A Peierls distortion of the spinless t–V model on a chain with hexagons and six sites per cell at n = 1/2

Spinless fermions move on an infinite one-dimensional lattice with sites A, B, C, D, E and F in each cell. Each cell's bonds, with the far end's cell offset in brackets, are of three types:
  α: A–E, B–F
  β: B–D, C–E, C–B(1), D–E(1)
  γ: B–E
Coordination numbers are 1 for A and F, 4 for B and E, and 2 for C and D.

  H = Σ_bonds [−t T_ij + V q_i q_j],

with T_ij = c†_i c_j + h.c. and q_i = n_i − ½. Here t = 1 and V = 2. There are n = 1/2 fermions per site, or 3 per cell, and e is the ground-state energy per site. A static distortion multiplies t by 1 + u on A–E, and by 1 − u on B–F, at an elastic cost Ku² per site, with |u| ≤ 1. For which K does the minimum of Φ = e(u) + Ku² provably lie at u ≠ 0, and where?

Bounds on e, Φ and |u| are rounded outwards (lower ones down, upper ones up), and the limits on K down. Gaps come from the printed numbers.

Lower bounds come from Anderson's argument. In a symmetry-averaged state equivalent terms have equal means, so one cell of H has the same mean as any cluster operator h with the same total coefficient for each type of term. That mean is at least the lowest level of h over all particle numbers. The equivalent sites are A ~ F, B ~ E and C ~ D. At u ≠ 0 only the symmetries that keep the distortion count, so some types split. The coefficients are optimized on the sites A0 B0 C0 D0 E0 F0, and then on B0 C0 D0 A1 B1 C1 D1 E1 F1 A2 B2 C2 E2, in 2 s a point. Sites are named by position, so B1 is site B of cell 1. Upper bounds are from matrix-product states of bond dimension up to 56. The gap between the two is given relative to the energy 0.8475 that the undistorted trial state gains over uncorrelated sites, filled at random. These have energy 0.

At u = 0, with sites numbered from 1 as listed, the coefficients on six sites round to
  h = −2(T_15 + T_26)/2 − 4(T_24 + T_35)/2 − T_25 + 4(q_1 q_5 + q_2 q_6)/2 + 8(q_2 q_4 + q_3 q_5)/2 + 2 q_2 q_5.
With 0, 1, 2, … fermions the lowest levels are about 3.50, −2.66, −6.53, −6.595, −6.53, −2.66, 3.50. The proved minimum gives e ≥ −6.5950/6 ≥ −1.0992.

At u = 0.5, the coefficients on six sites round to
  h = −1.5 T_15 − 2 T_24 − T_25 − 0.5 T_26 − 2 T_35 + 2 q_1 q_5 + 4 q_2 q_4 + 2 q_2 q_5 + 2 q_2 q_6 + 4 q_3 q_5.
The levels are about 3.50, −2.71, −6.61, −6.669, −6.61, −2.71, 3.50. The proved minimum gives e ≥ −6.6690/6 = −1.1115.

The table's other lower bounds, including all those on 13 sites, come from separate certificates that are not shown. Unless stated otherwise, what follows uses the better lower bound in each row.
u | lower bound, 6 sites | lower bound, 13 sites | upper bound | gap
0 | −1.0992 | −0.8563 | −0.8475 | 1.0%
0.1 | −1.0997 | −0.8574 | – | –
0.2 | −1.1012 | −0.8590 | −0.8499 | 1.1%
0.3 | −1.1037 | −0.8618 | −0.8530 | 1.0%
0.4 | −1.1071 | −0.8658 | −0.8574 | 0.99%
0.5 | −1.1115 | −0.8711 | −0.8630 | 0.96%
0.6 | −1.1169 | −0.8777 | −0.8699 | 0.92%
0.8 | −1.1306 | −0.8947 | −0.8875 | 0.85%
1 | −1.1480 | −0.9170 | – | –

The lattice distorts if some trial state has Φ below the lower bound at u = 0:
  u = 0.2: −0.8499 is too high
  u = 0.3: −0.8530 is too high
  u = 0.4: (−0.8563 + 0.8574)/0.4² proves it for K < 0.006
  u = 0.5: (−0.8563 + 0.8630)/0.5² proves it for K < 0.026
  u = 0.6: (−0.8563 + 0.8699)/0.6² proves it for K < 0.037
  u = 0.8: (−0.8563 + 0.8875)/0.8² proves it for K < 0.048
So u ≠ 0 for every K < 0.048. The bound from six sites would prove nothing. If the trial energy at u = 0 were exact, the limit would be 0.062.

A symmetry reverses u, and e is concave in u since H is linear in it. So between grid points e lies above the chords of the lower bounds. At K = 0.039 the best trial state has Φ ≤ −0.8875 + 0.039 × 0.8² ≤ −0.8625.
range of u | slope of the chord | Φ is at least | verdict
0 to 0.1 | −0.011 | −0.8571 | excluded
0.1 to 0.2 | −0.016 | −0.8575 | excluded
0.2 to 0.3 | −0.028 | −0.8583 | excluded
0.3 to 0.4 | −0.04 | −0.8596 | excluded
0.4 to 0.5 | −0.053 | −0.8614 | excluded
0.5 to 0.6 | −0.066 | −0.8637 | possible
0.6 to 0.8 | −0.085 | −0.8698 | possible
0.8 to 1 | −0.1115 | −0.8780 | possible
Solving for the crossings, and rounding outwards, leaves 0.54 ≤ |u| ≤ 1.

At K = 0.027, u = 0.8 gives Φ ≤ −0.8702, which leaves 0.64 ≤ |u| ≤ 1. At K = 0.08, u = 0 gives Φ ≤ −0.8475, which leaves |u| ≤ 0.69. At K = 0.2, u = 0 gives Φ ≤ −0.8475, which leaves |u| ≤ 0.26.